Cluster expansion of a lattice gas on the trillium lattice: how to share the energy among clusters

The infinite trillium lattice has sites (2,1,−1), (0,0,0), (−1,2,1), (1,−1,2), repeated with periods (4,0,0), (0,4,0) and (0,0,4), with metric R² = x² + y² + z². Each site has an occupation n = 0 or 1, and H = Σ V nᵢnⱼ + Σ W nᵢnⱼnₖ − Σ μ nᵢ, counting each pair once, with couplings labelled by symmetry class. W₁ acts on every image of the equilateral triangle (−2,1,−1), (0,0,0), (−1,2,1) (1 per site). W₂ acts on every image of the triangle (2,1,−1), (0,0,0), (−1,2,1) (6 per site).

class | R² | example | pairs per site
1 | 6 | (2,1,−1) to (0,0,0) | 3

Bound the ground-state energy per site, E₀, for (V₁, W₁, W₂, μ) = (3, 2, 1, 7), (3, 1, 1, 20) and (5, 2, −1, 13).

Lower bounds given as decimals are rounded down. Gaps come from the printed bounds.

With spatial averages θ = ⟨n⟩, P = ⟨nᵢnⱼ⟩ and T = ⟨nᵢnⱼnₖ⟩, the energy per site is E = 3V₁P₁ + W₁T₁ + 6W₂T₂ − μθ. If a cluster's energy ε averages to E over its symmetry images, then E₀ ≥ min ε. Equal shares divide each coefficient by the number of such terms in the cluster. Optimized shares, from a linear program, move weight between terms that are congruent under the lattice's symmetries. Consistent marginals also allow differences of congruent products that are not in H, which average to zero too. Every bound is checked exactly on all states. The clusters need not be nested, and a site's letter also stands for its value.

sites | cluster | terms in θ, P₁, T₁, T₂ | states up to symmetry
7 | a (1,−1,−2), b (−2,1,−1), c (2,1,−1), d (0,0,0), e (−1,−2,1), f (−1,2,1), g (1,−1,2) | 7, 9, 3, 6 | 32
9 | a (2,1,−1), b (0,0,0), c (4,0,0), d (3,−2,1), e (−1,2,1), f (3,2,1), g (1,−1,2), k (1,3,2), l (2,1,3) | 9, 13, 2, 14 | 272
11 | a (−1,2,−3), b (1,3,−2), c (−2,1,−1), d (2,1,−1), e (−4,0,0), f (0,0,0), g (0,4,0), k (−1,−2,1), l (−1,2,1), m (−3,−1,2), o (−2,1,3) | 11, 15, 1, 18 | 384

The 7-site cluster can be checked by hand. The table below lists its states up to symmetry, with their sums of the terms in θ, P₁, T₁, T₂, and their energies.
For (3, 2, 1, 7), equal shares for (θ, P₁, T₁, T₂) are (−1, 1, 2/3, 1), which gives ε₁ ≥ −3. Adding (2/9)(a + b + c + e + f + g) − (4/3)d, which averages to 0, gives ε₁′ ≥ −7/3.
For (3, 1, 1, 20), equal shares are (−20/7, 1, 1/3, 1), which gives ε₂ ≥ −99/7. Adding (94/63)(ac + bf + eg) − (47/63)(ad + bd + cd + de + df + dg), which averages to 0, gives ε₂′ ≥ −29/3.
For (5, 2, −1, 13), equal shares are (−13/7, 5/3, 2/3, −1), which gives ε₃ ≥ −43/7. Adding (10/63)(ac + bf + eg) − (5/63)(ad + bd + cd + de + df + dg), which averages to 0, gives ε₃′ ≥ −17/3.

abcdefg | sums of its terms | 3ε₁ | 9ε₁′ | 21ε₂ | 63ε₂′ | 21ε₃ | 63ε₃′
0000000 | 0, 0, 0, 0 | 0 | 0 | 0 | 0 | 0 | 0
0000001 | 1, 0, 0, 0 | −3 | −7 | −60 | −180 | −39 | −117
0000011 | 2, 0, 0, 0 | −6 | −14 | −120 | −360 | −78 | −234
0000101 | 2, 1, 0, 0 | −3 | −5 | −99 | −203 | −43 | −119
0000110 | 2, 0, 0, 0 | −6 | −14 | −120 | −360 | −78 | −234
0000111 | 3, 1, 0, 0 | −6 | −12 | −159 | −383 | −82 | −236
0001000 | 1, 0, 0, 0 | −3 | −21 | −60 | −180 | −39 | −117
0001001 | 2, 1, 0, 0 | −3 | −19 | −99 | −344 | −43 | −134
0001011 | 3, 2, 0, 1 | 0 | −8 | −117 | −445 | −68 | −214
0001101 | 3, 3, 1, 0 | 2 | −2 | −110 | −330 | 2 | 6
0001110 | 3, 2, 0, 0 | −3 | −17 | −138 | −508 | −47 | −151
0001111 | 4, 4, 1, 1 | 5 | 9 | −128 | −431 | −23 | −74
0010011 | 3, 0, 0, 0 | −9 | −21 | −180 | −540 | −117 | −351
0010100 | 2, 0, 0, 0 | −6 | −14 | −120 | −360 | −78 | −234
0010101 | 3, 1, 0, 0 | −6 | −12 | −159 | −383 | −82 | −236
0010110 | 3, 0, 0, 0 | −9 | −21 | −180 | −540 | −117 | −351
0010111 | 4, 1, 0, 0 | −9 | −19 | −219 | −563 | −121 | −353
0011011 | 4, 3, 0, 3 | 6 | 12 | −114 | −483 | −114 | −357
0011100 | 3, 2, 0, 0 | −3 | −17 | −138 | −508 | −47 | −151
0011101 | 4, 4, 1, 1 | 5 | 9 | −128 | −431 | −23 | −74
0011110 | 4, 3, 0, 1 | 0 | −6 | −156 | −609 | −72 | −231
0011111 | 5, 5, 1, 3 | 11 | 29 | −125 | −469 | −69 | −217
0100111 | 4, 2, 0, 0 | −6 | −10 | −198 | −406 | −86 | −238
0101111 | 5, 6, 2, 2 | 13 | 35 | −118 | −354 | 1 | 3
0110101 | 4, 1, 0, 0 | −9 | −19 | −219 | −563 | −121 | −353
0110110 | 4, 1, 0, 0 | −9 | −19 | −219 | −563 | −121 | −353
0110111 | 5, 2, 0, 0 | −9 | −17 | −258 | −586 | −125 | −355
0111101 | 5, 5, 1, 2 | 8 | 20 | −146 | −532 | −48 | −154
0111110 | 5, 5, 1, 2 | 8 | 20 | −146 | −532 | −48 | −154
0111111 | 6, 7, 2, 4 | 19 | 55 | −115 | −392 | −45 | −140
1110111 | 6, 3, 0, 0 | −9 | −15 | −297 | −609 | −129 | −357
1111111 | 7, 9, 3, 6 | 30 | 90 | −84 | −252 | −42 | −126

For (3, 2, 1, 7), take particles only where z ≡ 0 mod 3 (12-site cell, space group P4₁2₁2). Its moments (θ, P₁, T₁, T₂) are (1/3, 0, 0, 0), so E₀ ≤ −7/3. The table gives a lowest state of each cluster under equal shares, and its lower bounds. Gaps, in brackets, are relative to the ordering energy (a uniformly random configuration’s energy minus this one’s), −1/4 + 7/3 = 25/12. Consistent marginals gain nothing over optimized shares on these clusters.

sites | lowest state | equal | optimized
7 | 0010011 | −3 (32%) | −7/3
9 | 100110001 | −28/9 (37%) | −7/3
11 | 10011011001 | −42/11 (71%) | −7/3

So E₀ = −7/3. On 7 sites equal shares pick 0010011, which, averaged over the cluster's symmetries, gives ⟨d⟩ = 0 but ⟨a⟩ = 1/2, although these are congruent.

For (3, 1, 1, 20), take vacancies only where z ≡ 0 mod 3 (12-site cell, space group P4₁2₁2). Its moments are (2/3, 1/3, 0, 1/9), so E₀ ≤ −29/3. Gaps, in brackets, are relative to the ordering energy, −55/8 + 29/3 = 67/24. Consistent marginals gain nothing over optimized shares on these clusters.

sites | lowest state | equal | optimized
7 | 1110111 | −99/7 (160%) | −29/3
9 | 011111001 | −10.136 (17%) | −29/3
11 | 10011011101 | −634/55 (67%) | −29/3

So E₀ = −29/3. On 7 sites equal shares pick 1110111, which gives ⟨ad⟩ = 0 but ⟨ac⟩ = 1.

For (5, 2, −1, 13), take vacancies only at (1,3,−2), (0,0,0), (3,−2,1), (3,2,1), (1,3,2), (−2,1,3), (2,1,3), with periods (4,4,4), (4,−4,4), (−4,4,4) (16-site cell, space group R32). Its moments are (9/16, 1/4, 0, 3/16), so E₀ ≤ −75/16. Gaps, in brackets, are relative to the ordering energy, −13/4 + 75/16 = 23/16. Consistent marginals gain nothing over optimized shares on these clusters.

sites | lowest state | equal | optimized
7 | 1110111 | −43/7 (101%) | −17/3 (68%)
9 | 100110001 | −52/9 (76%) | −43/9 (6.3%)
11 | 10011011001 | −78/11 (167%) | −43/9 (6.3%)

So −43/9 ≤ E₀ ≤ −75/16.

The linear programs for the two largest clusters took 0.2 s on 9 sites and 0.1 s on 11 sites.